The best order of 9 unequal screened charges in a linear harmonic trap

9 classical particles move on the x axis: 4 of kind A (charge q = 1, trap energy 0.5x² − 0.5x), 2 of kind B (charge q = 2, trap energy x²) and 3 of kind C (charge q = 4, trap energy 2x² + 0.4x). A pair at distance r adds qq′ exp(−r)/r. Find the order in the ground state, and enclose its energy E₀.

Bounds, including the cost of other orders, are rounded outwards (lower ones down, upper ones up), and the closest rival's energy down and its slack up. Percentages come from the printed bounds.

In a fixed order each pair energy is convex in x′ − x, so it lies above its tangent at trial positions, a constant force qq′ e⁻ʳ(1 + r)/r². The particles then decouple. With G the net force on one from the others and the linear term, minimizing kx²/2 − Gx, where k = q, gives E ≥ E_trial − Σ (kx − G)²/(2k) for that whole order. Take BCCCBAAAA at −2.76, −1.67, −0.58, 0.46, 1.33, 1.93, 2.41, 2.94, 3.57. For each later particle, a row gives the distance, the pair energy and the force on that particle.
B₁ | 1.09, 2.468, 4.732 | 2.18, 0.415, 0.605 | 3.22, 0.099, 0.13 | 4.09, 0.016, 0.02 | 4.69, 0.004, 0.005 | 5.17, 0.002, 0.003 | 5.7, 0.001, 0.001 | 6.33, 0.001, 0.001
C₂ | 1.09, 4.935, 9.463 | 2.13, 0.893, 1.312 | 3, 0.133, 0.177 | 3.6, 0.03, 0.039 | 4.08, 0.017, 0.021 | 4.61, 0.009, 0.011 | 5.24, 0.004, 0.005
C₃ | 1.04, 5.438, 10.666 | 1.91, 0.62, 0.945 | 2.51, 0.13, 0.181 | 2.99, 0.067, 0.09 | 3.52, 0.034, 0.043 | 4.15, 0.015, 0.019
C₄ | 0.87, 3.852, 8.281 | 1.47, 0.626, 1.051 | 1.95, 0.292, 0.442 | 2.48, 0.135, 0.19 | 3.11, 0.057, 0.076
B₅ | 0.6, 1.829, 4.878 | 1.08, 0.629, 1.211 | 1.61, 0.248, 0.403 | 2.24, 0.095, 0.137
A₆ | 0.48, 1.289, 3.975 | 1.01, 0.361, 0.718 | 1.64, 0.118, 0.19
A₇ | 0.53, 1.111, 3.206 | 1.16, 0.27, 0.503
A₈ | 0.63, 0.845, 2.187
particle | G | kx | slack
B₁ | −5.497 | −5.52 | 0.00013
C₂ | −6.696 | −6.68 | 3.2×10⁻⁵
C₃ | −2.276 | −2.32 | 0.00024
C₄ | 1.668 | 1.84 | 0.0037
B₅ | 2.794 | 2.66 | 0.0045
A₆ | 1.771 | 1.93 | 0.013
A₇ | 2.533 | 2.41 | 0.0076
A₈ | 2.885 | 2.94 | 0.0015
A₉ | 3.618 | 3.57 | 0.0012
The rows' pair energies sum to 3.006 + 6.021 + 6.304 + 4.962 + 2.801 + 1.768 + 1.381 + 0.845, and the trap adds 25.380. The minimum for BCCCBAAAA is therefore in [52.436, 52.469].

trial for BCCCBAAAA | lower | upper | gap/E₀
equal spacing 0.8 from −2.4, matched to the equilibrium | −3 | 60 | 120%
equilibrium rounded to 0.1 | 48.5 | 52.7 | 8.0%
equilibrium rounded to 0.01 | 52.436 | 52.469 | 0.063%
equilibrium rounded to 0.001 | 52.46722 | 52.46741 | 0.00036%

The closest rival, BBCCCAAAA, taken at −2.84, −1.98, −1.06, −0.01, 1.04, 1.83, 2.33, 2.87, 3.51, has the unbalanced forces −0.049, −0.069, 0.277, −0.197, −0.003, 0.05, 0.063, −0.059, 0.008, so it can't go below its energy less its slack, 52.740 − 0.022 = 52.718. Certifying all 1260 orders at their equilibria, in interval arithmetic, took 2.7 s. The table has the lowest 14 and the highest two.
rank | order | spacings | E, at least
1 | BCCCBAAAA | 1.09, 1.09, 1.04, 0.87, 0.60, 0.49, 0.53, 0.63 | 52.46739
2 | BBCCCAAAA | 0.86, 0.93, 1.04, 1.05, 0.79, 0.50, 0.54, 0.64 | 52.739
3 | BCCCABAAA | 1.09, 1.09, 1.04, 0.73, 0.56, 0.63, 0.54, 0.64 | 52.902
4 | BCCBCAAAA | 1.09, 1.08, 0.84, 0.84, 0.79, 0.50, 0.53, 0.64 | 52.912
5 | BCBCCAAAA | 1.08, 0.88, 0.84, 1.05, 0.79, 0.50, 0.54, 0.64 | 53.037
6 | CCCBBAAAA | 1.18, 1.05, 0.84, 0.68, 0.59, 0.48, 0.52, 0.63 | 53.155
7 | CBCCBAAAA | 0.96, 0.87, 1.03, 0.87, 0.60, 0.48, 0.53, 0.63 | 53.250
8 | CCBCBAAAA | 1.18, 0.85, 0.83, 0.87, 0.59, 0.48, 0.53, 0.63 | 53.368
9 | BCCCAABAA | 1.09, 1.09, 1.04, 0.72, 0.44, 0.57, 0.69, 0.65 | 53.51
10 | CCCBABAAA | 1.18, 1.05, 0.83, 0.55, 0.55, 0.62, 0.53, 0.63 | 53.64
11 | BCCACBAAA | 1.09, 1.08, 0.71, 0.69, 0.89, 0.64, 0.54, 0.64 | 53.65
12 | CBCCABAAA | 0.96, 0.87, 1.03, 0.73, 0.56, 0.63, 0.54, 0.64 | 53.68
13 | CBCBCAAAA | 0.96, 0.87, 0.83, 0.84, 0.78, 0.50, 0.53, 0.64 | 53.70
14 | BBCCACAAA | 0.86, 0.92, 1.04, 0.72, 0.71, 0.84, 0.56, 0.65 | 53.77
1259 | AAAABBCCC | 0.59, 0.48, 0.43, 0.52, 0.63, 0.79, 1.01, 1.16 | 66.55
1260 | CAAAABBCC | 0.76, 0.41, 0.38, 0.37, 0.47, 0.60, 0.79, 1.13 | 66.77
The first equilibrium's energy is at most 52.46740. So 52.46739 ≤ E₀ ≤ 52.46740, and the ground state is BCCCBAAAA. Any other order costs at least 0.27 more, about 0.51% of E₀.